Ground-state bootstrap of a loop of three Josephson junctions

Superconducting islands 1 and 2 and the ground, 0, are joined by the junctions 1–0, 1–2 (two pairs at a time) and 2–0. A junction of the default area, 1, has capacitance C and Josephson energy 0.5, in units of e²/2C. A further capacitance C joins 1–2. H = 4nᵀc⁻¹n + V, where c is the capacitance matrix in units of C, nⱼ = −i ∂/∂φⱼ counts Cooper pairs, with no cut-off, and
  V = −0.5 cos φ₁ − 0.5 cos φ₂ − 0.5 cos(2φ₁ − 2φ₂).
Bound the ground energy E₀ on both sides.

Bounds, including derived ones, are rounded outwards (lower ones down, upper ones up). Gaps and growth factors come from the printed numbers, and keep two significant digits.

Here c = [3, −2; −2, 3], so the charging energy is 2.4n₁² + 3.2n₁n₂ + 2.4n₂². The ground state is invariant under (φ₁, φ₂) → (−φ₁, −φ₂) and (φ₁, φ₂) → (φ₂, φ₁). For an angle θ, write i[H, θ] = 2κm with [θ, m] = i, and V′ = i[m, V]. The stationarity of m sin tθ is the recursion 2κt⟨m cos tθ m⟩ = ⟨V′ sin tθ⟩ − ½κt³⟨cos tθ⟩. For instance, at t = 1:
  θ = 2φ₁ − 2φ₂: κ = 6.4, m = 0.25n₁ − 0.25n₂, V′ = 0.125 sin φ₁ − 0.125 sin φ₂ + 0.5 sin(2φ₁ − 2φ₂)
    ⟨m cos θ m⟩ = (20 + 5⟨cos(2φ₁ − φ₂)⟩ + 5⟨cos(φ₁ − 2φ₂)⟩ − 256⟨cos(2φ₁ − 2φ₂)⟩ − 5⟨cos(3φ₁ − 2φ₂)⟩ − 5⟨cos(2φ₁ − 3φ₂)⟩ − 20⟨cos(4φ₁ − 4φ₂)⟩)/1024
  θ = φ₁: κ = 2.4, m = (3n₁ + 2n₂)/3, V′ = (3 sin φ₁ + 2 sin φ₂ + 2 sin(2φ₁ − 2φ₂))/6
    ⟨m cos θ m⟩ = (15 − 72⟨cos φ₁⟩ − 15⟨cos 2φ₁⟩ − 10⟨cos(φ₁ + φ₂)⟩ + 10⟨cos(φ₁ − φ₂)⟩ + 10⟨cos(φ₁ − 2φ₂)⟩ − 10⟨cos(3φ₁ − 2φ₂)⟩)/288

For a real periodic F, H is the local energy ε = (H exp F)/exp F plus a positive form in the operators ∂ⱼ − ∂ⱼF. Take
  F = 0.18 cos φ₁ + 0.18 cos φ₂ + 0.08 cos(2φ₁ − 2φ₂)
  ∂₁F = −0.18 sin φ₁ − 0.16 sin(2φ₁ − 2φ₂)
  ∂₂F = −0.18 sin φ₂ + 0.16 sin(2φ₁ − 2φ₂)
  ε = −0.09824 − 0.068 cos φ₁ − 0.068 cos φ₂ + 0.03888 cos 2φ₁ + 0.05184 cos(φ₁ + φ₂) − 0.05184 cos(φ₁ − φ₂) + 0.03888 cos 2φ₂ − 0.02304 cos(2φ₁ − φ₂) − 0.02304 cos(φ₁ − 2φ₂) + 0.012 cos(2φ₁ − 2φ₂) + 0.02304 cos(3φ₁ − 2φ₂) + 0.02304 cos(2φ₁ − 3φ₂) + 0.02048 cos(4φ₁ − 4φ₂)
A sum of squares proves ε ≥ −0.3, so E₀ ≥ −0.3.

At level L, an operator O combines products of up to L of V's exponentials, and of up to L − 1 with one nⱼ. Every state has ⟨O†O⟩ ≥ 0, and the ground state is stationary and has ⟨O†[H, O]⟩ ≥ 0 too. The least and greatest ⟨H⟩ that they allow bound E₀, by exactly checked semidefinite duals. The gap is from the lower bound to the best trial energy, relative to the energy gained from V, −E₀ ≈ 0.124.

L | operators | lower, from ⟨O†O⟩ alone | lower | upper | gap | seconds
1 | 9 | −0.306 | −0.176 | none | 0.42 | 0.06
2 | 39 | −0.1260 | −0.124525 | 1.513 | 4.6×10⁻⁴ | 0.2
3 | 103 | −0.1244737 | −0.124468353 | 0.606 | 8.1×10⁻⁹ | 3

Trial states give E₀ ≤ −0.102 (a product state) and E₀ ≤ −0.124468352 (all |nⱼ| ≤ 15). The bootstrap's upper bound can't pass about 0.28, the ground energy with n shifted by (1/3, 1/3), whose commutators are the same. With constraints left out at level 2:

restriction | lower | distance from the best trial energy grows by
no exponential multiplies an nⱼ | −0.1267 | ×39
only multiples of one term's angle | −0.1287 | ×75
⟨O†[H, O]⟩ ≥ 0 only at level 1, stationarity kept | −0.1257 | ×22
no new operator uses 2φ₁ − 2φ₂ | −0.1266 | ×38
no new operator uses φ₁ or φ₂ | −0.154 | ×520

The constraints bound other means too. The last two columns are uncertified.

mean of | certified at level 2, with ⟨H⟩ ≤ the trial energy | an optimum of ⟨O†O⟩ ≥ 0 at level 1 | product state
cos φ₁ | [0.2099, 0.2132] | 0.41 | 0.20
cos(2φ₁ − 2φ₂) | [0.0799, 0.0818] | 0.24 | 0.00027
n₁² | [0.0361, 0.0375] | 0.075 | 0.021
n₁n₂ | [−0.0160, −0.0148] | −0.042 | 0 within 10⁻⁴

O = −sin φ₁ + sin φ₂ has zero mean, ⟨O[H, O]⟩ ≤ 2.243 and ⟨O²⟩ ≥ 0.907, so E₁ − E₀ ≤ 2.473 (diagonalization gives 1.337). Second-order perturbation theory gives −0.123698, which is provably too high.